Concavity between exact solutions for a linear rotor in an axial field

(a) A linear rotor has H = L² + V with V = −(19/4) cos θ − (1/4) cos²θ, in units of its rotational constant. E₀ is its lowest energy with L_z = 2. Enclose E₀ using nearby potentials whose lowest states are known in closed form.
(b) As in (a), with V = −19 cos θ − 4 cos²θ.

Bounds, including those on roots, are rounded outwards (lower ones down, upper ones up). Gaps and percentages come from the rounded numbers as printed.

(a) Writing ψ = f(θ) sin²θ e^(2iϕ) turns H into −∇² + V on f, where ∇²f = f″ + 5f′ cot θ, with weight sin⁵θ, and V gains the constant 6. With c = cos θ ∈ [−1, 1] and the constant 6 included, V = −c²/4 − 19c/4 + 6.

Let λ be the coefficient of c in V, here −19/4. The lowest level E(λ) is a minimum of linear functions, so it is concave. With φ = e^(c/2),
  Hφ = [(λ + 3)c + 23/4]φ
  H(cφ) = [(λ + 4)c² + 47c/4 − 1]φ
  H(c²φ) = [(λ + 5)c³ + 79c²/4 − 2c − 2]φ
  H(c³φ) = [(λ + 6)c⁴ + 119c³/4 − 3c² − 6c]φ
At λ = −N − 3, H keeps polynomials of degree N in c, times φ. The N + 1 eigenfunctions so found have at most N nodes in 0 < θ < π, so they are the lowest.

N = 0, λ = −3: E = 23/4.

N = 1, λ = −4: the matrix [[23/4, −1], [−1, 47/4]] has the characteristic polynomial E² − 35E/2 + 1065/16, with lowest root 35/4 − √10, between 5.5877 and 5.5878.

N = 2, λ = −5: the matrix [[23/4, −1, −2], [−2, 47/4, −2], [0, −1, 79/4]] has the characteristic polynomial E³ − 149E²/4 + 6547E/16 − 81879/64, with lowest root between 5.384 and 5.3841.

N = 3, λ = −6: the matrix [[23/4, −1, −2, 0], [−3, 47/4, −2, −6], [0, −2, 79/4, −3], [0, 0, −1, 119/4]] has the characteristic polynomial E⁴ − 67E³ + 12091E²/8 − 212155E/16 + 9377425/256, with lowest root between 5.1421 and 5.1422.

The chord from N = 1 to 2 lies under the curve, so E₀ ≥ (1/4)(5.5877) + (3/4)(5.384) ≥ 5.4349. The chord from N = 3 to 2, continued, lies over it: E₀ ≤ (5/4)(5.3841) − (1/4)(5.1421) ≤ 5.4446. The chord from N = 0 to 1, continued, lies over it: E₀ ≤ (7/4)(5.5878) − (3/4)(5.75) ≤ 5.4662.

A trial state does better. Take f = 1 + 3c/4 + c²/4, so that f′ = (−c/2 − 3/4) sin θ. Averaging over the normalized measure, ⟨cⁿ⁺²⟩/⟨cⁿ⟩ = (n + 1)/(n + 7) and odd moments vanish, so ⟨c²⟩ = 1/7, ⟨c⁴⟩ = 1/21 and ⟨c⁶⟩ = 5/231. Then
  norm = ⟨c⁴/16 + 3c³/8 + 17c²/16 + 3c/2 + 1⟩ = 1/336 + 17/112 + 1 = 97/84
  kinetic = ⟨−c⁴/4 − 3c³/4 − 5c²/16 + 3c/4 + 9/16⟩ = −1/84 − 5/112 + 9/16 = 85/168
  potential = ⟨−c⁶/64 − 25c⁵/64 − 107c⁴/64 − 203c³/64 − c² + 17c/4 + 6⟩ = −5/14784 − 107/1344 − 1/7 + 6 = 14235/2464
and E₀ ≤ (85/168 + 14235/2464)/(97/84) = 46445/8536 < 5.4411.

So 5.4349 ≤ E₀ ≤ 5.4411, a gap of 0.060% of the height above the bottom of the well (10.4). Numerically (uncertified) E₀ ≈ 5.43871. On the same scale the lower bound misses it by 0.037%, and the upper bounds 5.4446, 5.4662 and 5.4411 by 0.057%, 0.26% and 0.023%.

(b) With c = cos θ ∈ [−1, 1] and the constant 6 included, V = −4c² − 19c + 6.

Let λ be the coefficient of c in V, here −19. With φ = e^(2c),
  Hφ = [(λ + 12)c + 2]φ
  H(cφ) = [(λ + 16)c² + 8c − 4]φ
  H(c²φ) = [(λ + 20)c³ + 16c² − 8c − 2]φ
  H(c³φ) = [(λ + 24)c⁴ + 26c³ − 12c² − 6c]φ
At λ = −4N − 12, H keeps polynomials of degree N in c, times φ.

N = 0, λ = −12: E = 2.

N = 1, λ = −16: the matrix [[2, −4], [−4, 8]] has the characteristic polynomial E(E − 10), with lowest root 0.

N = 2, λ = −20: the matrix [[2, −4, −2], [−8, 8, −8], [0, −4, 16]] has the characteristic polynomial E³ − 26E² + 112E + 384, with lowest root between −2.2047 and −2.2046.

N = 3, λ = −24: the matrix [[2, −4, −2, 0], [−12, 8, −8, −6], [0, −8, 16, −12], [0, 0, −4, 26]] has the characteristic polynomial (E − 8)(E³ − 44E² + 340E + 2560), with lowest root between −4.5599 and −4.5598.

The chord from N = 1 to 2 lies under the curve, so E₀ ≥ (3/4)(−2.2047) ≥ −1.6536. The chord from N = 3 to 2, continued, lies over it: E₀ ≤ (5/4)(−2.2046) − (1/4)(−4.5599) ≤ −1.6157. The chord from N = 0 to 1, continued, lies over it: E₀ ≤ −(3/4)(2) ≤ −1.5.

A rough trial state does no better. Take f = 1 + 4c + 4c², so that f′ = (−8c − 4) sin θ. Averaging over the normalized measure, ⟨cⁿ⁺²⟩/⟨cⁿ⟩ = (n + 1)/(n + 7) and odd moments vanish, so ⟨c²⟩ = 1/7, ⟨c⁴⟩ = 1/21 and ⟨c⁶⟩ = 5/231. Then
  norm = ⟨16c⁴ + 32c³ + 24c² + 8c + 1⟩ = 16/21 + 24/7 + 1 = 109/21
  kinetic = ⟨−64c⁴ − 64c³ + 48c² + 64c + 16⟩ = −64/21 + 48/7 + 16 = 416/21
  potential = ⟨−64c⁶ − 432c⁵ − 608c⁴ − 296c³ − 12c² + 29c + 6⟩ = −320/231 − 608/21 − 12/7 + 6 = −2006/77
and E₀ ≤ (416/21 − 2006/77)/(109/21) = −1442/1199 < −1.2026.

So −1.6536 ≤ E₀ ≤ −1.6157, a gap of 0.18% of the height above the bottom of the well (21.4). Numerically (uncertified) E₀ ≈ −1.63768. On the same scale the lower bound misses it by 0.074%, and the upper bounds −1.6157, −1.5000 and −1.2026 by 0.10%, 0.64% and 2.0%.